A lower bound worked in full for H₂SiP⁻ with Si–P at 2.4 Å, (4e, 4o)

The model geometry is planar C2v, with these bond lengths in Å: Si–P 2.02; each Si–H 1.53. Angle: H1–Si–H2 100°. From there Si–P is set to 2.4 Å, the pieces moving rigidly. H is the Coulomb Hamiltonian of 4 electrons in the 4 natural orbitals of a ¹A₁ CASSCF/cc-pVDZ solution, with 14 inner orbitals (8 a₁, 2 b₁, 4 b₂) kept full.

Orbitals (C2v labels; main atomic weights):
1 (a₁): σ(Si–P); P 3p 46%, Si 3p 26%
2 (b₁): π(Si–P); Si 3p 50%, P 3p 49%
3 (b₁): π*(Si–P); P 3p 50%, Si 3p 50%
4 (a₁): σ*(Si–P); P 3p 49%, Si 3s 27%

With E_pq = Σ_σ a†_pσ a_qσ, and leaving out the constant energy of the nuclei and inner orbitals, H = Σ h_pq E_pq + ½ Σ (pq|rs)(E_pq E_rs − δ_qr E_ps). The integrals below, rounded to whole millihartrees (mEh), define this finite model, whose lower bounds say nothing about the continuum. Those not related to them by permutation symmetry are zero.
h₁₁ = −1154, h₂₂ = −922, h₃₃ = −816, h₄₄ = −813, h₁₄ = −4, h₂₃ = −35
(11|11) = 381, (22|22) = 291, (33|33) = 299, (44|44) = 353, (11|22) = 302, (11|33) = 296, (11|44) = 353, (22|33) = 290, (22|44) = 299, (33|44) = 301
(12|12) = 28, (13|13) = 18, (14|14) = 84, (23|23) = 94, (24|24) = 22, (34|34) = 29
(11|14) = −3, (11|23) = 6, (12|13) = −10, (12|24) = −10, (12|34) = 26, (13|24) = 17, (13|34) = −12, (14|23) = 73, (14|33) = 2, (14|44) = 11, (22|23) = 13, (23|33) = 15, (23|44) = 12, (24|34) = −10

Enclose its lowest singlet energy E by a trial state and a certificate short enough to check.

Energy bounds are rounded outwards (lower ones down, upper ones up), and floors on eigenvalues and the certificate's constant are rounded down. Gaps come from the printed energies.

The determinant Φ with occupations |2200⟩ has E₀ = 2h₁₁ + 2h₂₂ + (11|11) + (22|22) + 4(11|22) − 2(12|12) = −2328. These orthogonal functions have its spin:
E₃₂²Φ/2, with coupling to Φ (23|23) = 94, lies −2h₂₂ + 2h₃₃ − (22|22) + (33|33) − 4(11|22) + 4(11|33) + 2(12|12) − 2(13|13) = 216 above it
E₃₂E₄₁Φ, with squared norm 4 and coupling to Φ −2(13|24) + 4(14|23) = 258
E₄₁²Φ/2, with coupling to Φ (14|14) = 84
E₃₁²E₄₂²Φ/4, with coupling to Φ 0
On Φ and these, H − E₀ has the lower triangle [0; 94, 216; 258, 240, 2374; 84, 0, 240, 654; 0, 84, 258, 94, 868]. The coefficients 1, −0.31, −0.07, −0.1, 0.06 give E ≤ −2328 − 61.789/1.1293 ≤ −2382.71. Full CI, which is numerically exact, gives E ≤ −2389.095, so the correlation energy E₀ − E is 61.095 mEh.

On 4 electrons, H is a sum over pairs of K = (h + h′)/3 + v, where h and h′ act on the pair's two electrons and v is their repulsion. A singlet has on average 3 singlet and 3 triplet pairs. Each costs at least K's lowest eigenvalue for its spin (the D condition). The normalized pair 11 has 2×(−1154)/3 + 381 = −388.3, and 12 has (−1154 − 922)/3 + 302 ± 28. Here are K's blocks, as rounded lower triangles, each with a floor on its eigenvalues that was proved by exact elimination.
Singlet 11, 14, 22, 23, 33, 44: [−388.3; −6.1, −218.7; 28.0, −14.1, −323.7; −14.1, 43.0, 1.9, −195.3; 18.0, −17.0, 94.0, 4.7, −245.0; 84.0, 13.7, 22.0, −14.1, 29.0, −189.0] ≥ −424.4
Singlet 12, 13, 24, 34: [−362.0; −15.7, −342.7; −11.3, 99.0, −257.3; 90.0, −11.3, −9.7, −213.0] ≥ −411.3
Triplet 12, 13, 24, 34: [−418.0; 4.3, −378.7; −8.7, −47.0, −301.3; −56.0, −12.7, 10.3, −271.0] ≥ −437.2
Triplet 14, 23: [−386.7; 9.0, −383.3] ≥ −394.2
So E ≥ −3×424.4 − 3×437.2 = −2584.8, a gap of 320% of the correlation energy.

Holes give the Q condition. The full shell has the Fock elements F₁₁ = −1154 + 381 + 2×302 − 28 + 2×296 − 18 + 2×353 − 84 = 999, F₂₂ = −922 + 291 + 2×302 − 28 + 2×290 − 94 + 2×299 − 22 = 1007, F₃₃ = −816 + 299 + 2×296 − 18 + 2×290 − 94 + 2×301 − 29 = 1116, F₄₄ = −813 + 353 + 2×353 − 84 + 2×299 − 22 + 2×301 − 29 = 1311, F₁₄ = 30 and F₂₃ = 49, and the energy tr(h + F) = 728. Its 4 holes have −F for h and the same repulsion, and form 3 singlet and 3 triplet pairs.
Singlet 11, 14, 22, 23, 33, 44: [−285.0; −18.4, −333.0; 28.0, −14.1, −380.3; −14.1, 43.0, −4.7, −323.7; 18.0, −17.0, 94.0, −1.9, −445.0; 84.0, 1.4, 22.0, −14.1, 29.0, −521.0] ≥ −554.0
Singlet 12, 13, 24, 34: [−338.7; −20.3, −391.0; −20.0, 99.0, −451.7; 90.0, −20.0, −14.3, −479.0] ≥ −526.5
Triplet 12, 13, 24, 34: [−394.7; −0.3, −427.0; 0, −47.0, −495.7; −56.0, −4.0, 5.7, −537.0] ≥ −556.9
Triplet 14, 23: [−501.0; 9.0, −511.7] ≥ −516.9
So E ≥ 728 − 3×554.0 − 3×556.9 = −2604.7, a gap of 353%.

Subtracting squares first does better. Let γ_pq = ⟨E_pq⟩ and Γ_pq,rs = Σ_στ ⟨a†_pσ a†_qτ a_sτ a_rσ⟩ = Γ_qp,sr = Γ_rs,pq in a real state, so that ⟨H⟩ = Σ h_pq γ_pq + ½ Σ (pr|qs) Γ_pq,rs. ‖B‖² is ⟨B†B⟩ summed over any spin components, P†_pq = a†_p↑a†_q↓ + a†_q↑a†_p↓ (one term if p = q), and T†_pq creates a normalized triplet pair.
s₁ = ‖E₁₄ + 0.75E₂₃ + 0.39E₃₂ + 0.24E₄₁‖² = 0.0576γ₁₁ + 0.1521γ₂₂ + 0.5625γ₃₃ + γ₄₄ + 1.0576Γ₁₄,₄₁ + 0.7146Γ₂₃,₃₂ + 0.48Γ₁₁,₄₄ + 1.14Γ₁₂,₄₃ + 1.6872Γ₁₃,₄₂ + 0.585Γ₂₂,₃₃
s₂ = ‖T†₁₄‖² = 3 − 1.5γ₁₁ − 1.5γ₄₄ + 0.5Γ₁₄,₁₄ − 0.5Γ₁₄,₄₁
s₃ = ‖P†₁₁ + 0.51P†₂₂ + 0.19P†₃₃ + 0.18P†₄₄‖² = 1.3286 − γ₁₁ − 0.2601γ₂₂ − 0.0361γ₃₃ − 0.0324γ₄₄ + 0.5Γ₁₁,₁₁ + 0.13005Γ₂₂,₂₂ + 0.01805Γ₃₃,₃₃ + 0.0162Γ₄₄,₄₄ + 0.51Γ₁₁,₂₂ + 0.19Γ₁₁,₃₃ + 0.18Γ₁₁,₄₄ + 0.0969Γ₂₂,₃₃ + 0.0918Γ₂₂,₄₄ + 0.0342Γ₃₃,₄₄
s₄ = ‖P†₁₂ − 0.52P†₁₃ + 0.24P†₃₄ − 0.17P†₂₄‖² = 2.7138 − 1.2704γ₁₁ − 1.0289γ₂₂ − 0.328γ₃₃ − 0.0865γ₄₄ + 0.5896γ₁₄ + 1.1216γ₂₃ + Γ₁₂,₁₂ + Γ₁₂,₂₁ + 0.2704Γ₁₃,₁₃ + 0.2704Γ₁₃,₃₁ + 0.0289Γ₂₄,₂₄ + 0.0289Γ₂₄,₄₂ + 0.0576Γ₃₄,₃₄ + 0.0576Γ₃₄,₄₃ − 1.04Γ₁₂,₁₃ − 0.34Γ₁₂,₂₄ − 1.04Γ₁₂,₃₁ + 0.48Γ₁₂,₃₄ − 0.34Γ₁₂,₄₂ + 0.48Γ₁₂,₄₃ + 0.1768Γ₁₃,₂₄ − 0.2496Γ₁₃,₃₄ + 0.1768Γ₁₃,₄₂ − 0.2496Γ₁₃,₄₃ − 0.0816Γ₂₄,₃₄ − 0.0816Γ₂₄,₄₃
s₅ = ‖P†₁₁ − 0.31P†₂₃ − 0.21P†₁₄ + 0.16P†₄₄‖² = 1.306 − 1.0441γ₁₁ − 0.0961γ₂₂ − 0.0961γ₃₃ − 0.0697γ₄₄ + 0.4872γ₁₄ + 0.5Γ₁₁,₁₁ + 0.0441Γ₁₄,₁₄ + 0.0441Γ₁₄,₄₁ + 0.0961Γ₂₃,₂₃ + 0.0961Γ₂₃,₃₂ + 0.0128Γ₄₄,₄₄ − 0.42Γ₁₁,₁₄ − 0.62Γ₁₁,₂₃ + 0.16Γ₁₁,₄₄ + 0.1302Γ₁₄,₂₃ + 0.1302Γ₁₄,₃₂ − 0.0672Γ₁₄,₄₄ − 0.0992Γ₂₃,₄₄
s₆ = ‖E₂₄ − 0.88E₃₄ − 0.5E₁₃ − 0.34E₂₁‖² = 0.1156γ₁₁ + 0.25γ₃₃ + 1.7744γ₄₄ − 0.68γ₁₄ + 0.1156Γ₁₂,₂₁ + 0.25Γ₁₃,₃₁ + Γ₂₄,₄₂ + 0.7744Γ₃₄,₄₃ + 0.34Γ₁₁,₂₃ − 0.68Γ₁₂,₂₄ + 0.5984Γ₁₃,₂₄ − Γ₁₄,₃₂ + 0.88Γ₁₄,₃₃ − 1.76Γ₂₄,₄₃
s₇ = ‖E₂₄ + 0.44E₁₃ + 0.07E₃₁ + 0.07E₄₂‖² = 0.0049γ₁₁ + 0.0049γ₂₂ + 0.1936γ₃₃ + γ₄₄ + 0.1985Γ₁₃,₃₁ + 1.0049Γ₂₄,₄₂ + 0.0616Γ₁₁,₃₃ + 0.2016Γ₁₂,₃₄ + 0.8898Γ₁₄,₃₂ + 0.14Γ₂₂,₄₄
s₈ = ‖P†₁₃ + 0.52P†₁₂ + 0.1P†₂₄ + 0.08P†₃₄‖² = 2.5736 − 1.2704γ₁₁ − 0.2804γ₂₂ − 1.0064γ₃₃ − 0.0164γ₄₄ − 0.264γ₁₄ − 1.056γ₂₃ + 0.2704Γ₁₂,₁₂ + 0.2704Γ₁₂,₂₁ + Γ₁₃,₁₃ + Γ₁₃,₃₁ + 0.01Γ₂₄,₂₄ + 0.01Γ₂₄,₄₂ + 0.0064Γ₃₄,₃₄ + 0.0064Γ₃₄,₄₃ + 1.04Γ₁₂,₁₃ + 0.104Γ₁₂,₂₄ + 1.04Γ₁₂,₃₁ + 0.0832Γ₁₂,₃₄ + 0.104Γ₁₂,₄₂ + 0.0832Γ₁₂,₄₃ + 0.2Γ₁₃,₂₄ + 0.16Γ₁₃,₃₄ + 0.2Γ₁₃,₄₂ + 0.16Γ₁₃,₄₃ + 0.016Γ₂₄,₃₄ + 0.016Γ₂₄,₄₃
s₉ = ‖P†₂₂ − 0.56P†₁₁ + 0.31P†₃₃ − 0.06P†₄₄‖² = 1.4133 − 0.3136γ₁₁ − γ₂₂ − 0.0961γ₃₃ − 0.0036γ₄₄ + 0.1568Γ₁₁,₁₁ + 0.5Γ₂₂,₂₂ + 0.04805Γ₃₃,₃₃ + 0.0018Γ₄₄,₄₄ − 0.56Γ₁₁,₂₂ − 0.1736Γ₁₁,₃₃ + 0.0336Γ₁₁,₄₄ + 0.31Γ₂₂,₃₃ − 0.06Γ₂₂,₄₄ − 0.0186Γ₃₃,₄₄
s₁₀ = ‖E₂₃ − 0.83E₁₄ + 0.19E₃₂‖² = 0.0361γ₂₂ + γ₃₃ + 0.6889γ₄₄ + 0.6889Γ₁₄,₄₁ + 1.0361Γ₂₃,₃₂ − 0.3154Γ₁₂,₄₃ − 1.66Γ₁₃,₄₂ + 0.38Γ₂₂,₃₃

In ⟨H⟩ − 103.9s₁ − 67.9s₂ − 66.8s₃ − 30s₄ − 42s₅ − 22s₆ − 37s₇ − 14s₈ − 15s₉ − 2.6s₁₀, these coefficients change:
constant: −3×67.9 − 1.3286×66.8 − 2.7138×30 − 1.306×42 − 2.5736×14 − 1.4133×15 ≥ −485.95
γ₁₁: −1154 − 0.0576×103.9 + 1.5×67.9 + 66.8 + 1.2704×30 + 1.0441×42 − 0.1156×22 − 0.0049×37 + 1.2704×14 + 0.3136×15 ≈ −889.61
γ₂₂: −922 − 0.1521×103.9 + 0.2601×66.8 + 1.0289×30 + 0.0961×42 − 0.0049×37 + 0.2804×14 + 15 − 0.0361×2.6 ≈ −866.87
γ₃₃: −816 − 0.5625×103.9 + 0.0361×66.8 + 0.328×30 + 0.0961×42 − 0.25×22 − 0.1936×37 + 1.0064×14 + 0.0961×15 − 2.6 ≈ −857.89
γ₄₄: −813 − 103.9 + 1.5×67.9 + 0.0324×66.8 + 0.0865×30 + 0.0697×42 − 1.7744×22 − 37 + 0.0164×14 + 0.0036×15 − 0.6889×2.6 ≈ −884.91
γ₁₄: −8 − 0.5896×30 − 0.4872×42 + 0.68×22 + 0.264×14 ≈ −27.49
γ₂₃: −70 − 1.1216×30 + 1.056×14 ≈ −88.86
Γ₁₁,₁₁: 190.5 − 0.5×66.8 − 0.5×42 − 0.1568×15 ≈ 133.75
Γ₁₂,₁₂: 302 − 30 − 0.2704×14 ≈ 268.21
Γ₁₂,₂₁: 28 − 30 − 0.1156×22 − 0.2704×14 ≈ −8.33
Γ₁₃,₁₃: 296 − 0.2704×30 − 14 ≈ 273.89
Γ₁₃,₃₁: 18 − 0.2704×30 − 0.25×22 − 0.1985×37 − 14 ≈ −16.96
Γ₁₄,₁₄: 353 − 0.5×67.9 − 0.0441×42 ≈ 317.2
Γ₁₄,₄₁: 84 − 1.0576×103.9 + 0.5×67.9 − 0.0441×42 − 0.6889×2.6 ≈ 4.42
Γ₂₂,₂₂: 145.5 − 0.13005×66.8 − 0.5×15 ≈ 129.31
Γ₂₃,₂₃: 290 − 0.0961×42 ≈ 285.96
Γ₂₃,₃₂: 94 − 0.7146×103.9 − 0.0961×42 − 1.0361×2.6 ≈ 13.02
Γ₂₄,₂₄: 299 − 0.0289×30 − 0.01×14 ≈ 297.99
Γ₂₄,₄₂: 22 − 0.0289×30 − 22 − 1.0049×37 − 0.01×14 ≈ −38.19
Γ₃₃,₃₃: 149.5 − 0.01805×66.8 − 0.04805×15 ≈ 147.57
Γ₃₄,₃₄: 301 − 0.0576×30 − 0.0064×14 ≈ 299.18
Γ₃₄,₄₃: 29 − 0.0576×30 − 0.7744×22 − 0.0064×14 ≈ 10.15
Γ₄₄,₄₄: 176.5 − 0.0162×66.8 − 0.0128×42 − 0.0018×15 ≈ 174.85
Γ₁₁,₁₄: −6 + 0.42×42 = 11.64
Γ₁₁,₂₂: 28 − 0.51×66.8 + 0.56×15 ≈ 2.33
Γ₁₁,₂₃: −20 + 0.62×42 − 0.34×22 = −1.44
Γ₁₁,₃₃: 18 − 0.19×66.8 − 0.0616×37 + 0.1736×15 ≈ 5.63
Γ₁₁,₄₄: 84 − 0.48×103.9 − 0.18×66.8 − 0.16×42 − 0.0336×15 = 14.88
Γ₁₂,₁₃: 12 + 1.04×30 − 1.04×14 = 28.64
Γ₁₂,₂₄: −20 + 0.34×30 + 0.68×22 − 0.104×14 ≈ 3.7
Γ₁₂,₃₁: −20 + 1.04×30 − 1.04×14 = −3.36
Γ₁₂,₃₄: 34 − 0.48×30 − 0.2016×37 − 0.0832×14 ≈ 10.98
Γ₁₂,₄₂: 0.34×30 − 0.104×14 ≈ 8.74
Γ₁₂,₄₃: 146 − 1.14×103.9 − 0.48×30 − 0.0832×14 + 0.3154×2.6 ≈ 12.81
Γ₁₃,₂₄: 52 − 0.1768×30 − 0.5984×22 − 0.2×14 ≈ 30.73
Γ₁₃,₃₄: −24 + 0.2496×30 − 0.16×14 ≈ −18.75
Γ₁₃,₄₂: 146 − 1.6872×103.9 − 0.1768×30 − 0.2×14 + 1.66×2.6 ≈ −33.09
Γ₁₃,₄₃: 4 + 0.2496×30 − 0.16×14 ≈ 9.25
Γ₁₄,₂₃: 52 − 0.1302×42 ≈ 46.53
Γ₁₄,₃₂: 34 − 0.1302×42 + 22 − 0.8898×37 ≈ 17.61
Γ₁₄,₃₃: −24 − 0.88×22 = −43.36
Γ₁₄,₄₄: 22 + 0.0672×42 ≈ 24.82
Γ₂₂,₃₃: 94 − 0.585×103.9 − 0.0969×66.8 − 0.31×15 − 0.38×2.6 ≈ 21.11
Γ₂₂,₄₄: 22 − 0.0918×66.8 − 0.14×37 + 0.06×15 ≈ 11.59
Γ₂₃,₄₄: −20 + 0.0992×42 ≈ −15.83
Γ₂₄,₃₄: 24 + 0.0816×30 − 0.016×14 ≈ 26.22
Γ₂₄,₄₃: −20 + 0.0816×30 + 1.76×22 − 0.016×14 ≈ 20.94
Γ₃₃,₄₄: 29 − 0.0342×66.8 + 0.0186×15 ≈ 26.99
Sharing each, unrounded, among its equal moments gives new integrals, and a new K.
Singlet 11, 14, 22, 23, 33, 44: [−325.57; 1.75, −269.88; 2.33, −14.14, −319.29; −1.02, 32.07, −2.56, −275.93; 5.63, −30.66, 21.11, 0.27, −276.78; 14.88, 11.07, 11.59, −11.20, 26.99, −240.23] ≥ −328.16
Singlet 12, 13, 24, 34: [−325.61; −2.17, −325.57; 1.64, −1.18, −324.12; 11.89, −9.33, 8.77, −271.60] ≥ −328.16
Triplet 12, 13, 24, 34: [−308.95; 1.19, −291.65; 2.06, 31.91, −247.75; −0.92, −9.42, −12.17, −291.90] ≥ −309.04
Triplet 14, 23: [−278.73; 14.46, −301.98] ≥ −308.91
So E ≥ −485.95 − 3×328.16 − 3×309.04 = −2397.55, a gap of 14%, and with the short trial state −2397.55 ≤ E ≤ −2382.71.

What each square buys, with the weights optimized afresh each time:
square | E ≥ with those up to it | E ≥ with all but it
s₁ | −2511.6 | −2522.6
s₂ | −2471.5 | −2453.8
s₃ | −2443.4 | −2442.2
s₄ | −2416.7 | −2438.6
s₅ | −2410.5 | −2404.3
s₆ | −2405.3 | −2405.8
s₇ | −2404.2 | −2400.4
s₈ | −2402.9 | −2403.2
s₉ | −2397.8 | −2402.9
s₁₀ | −2397.3 | −2397.8

A semidefinite program over all squares of aa, a†a† and a†a (DQG) certifies −2391.61 (a gap of 4.1%, in 0.02 s). Adding T1 and T2′, the sums of two squares of cubic operators whose three-electron terms cancel, gives −2389.256 (a gap of 0.26%, in 0.04 s).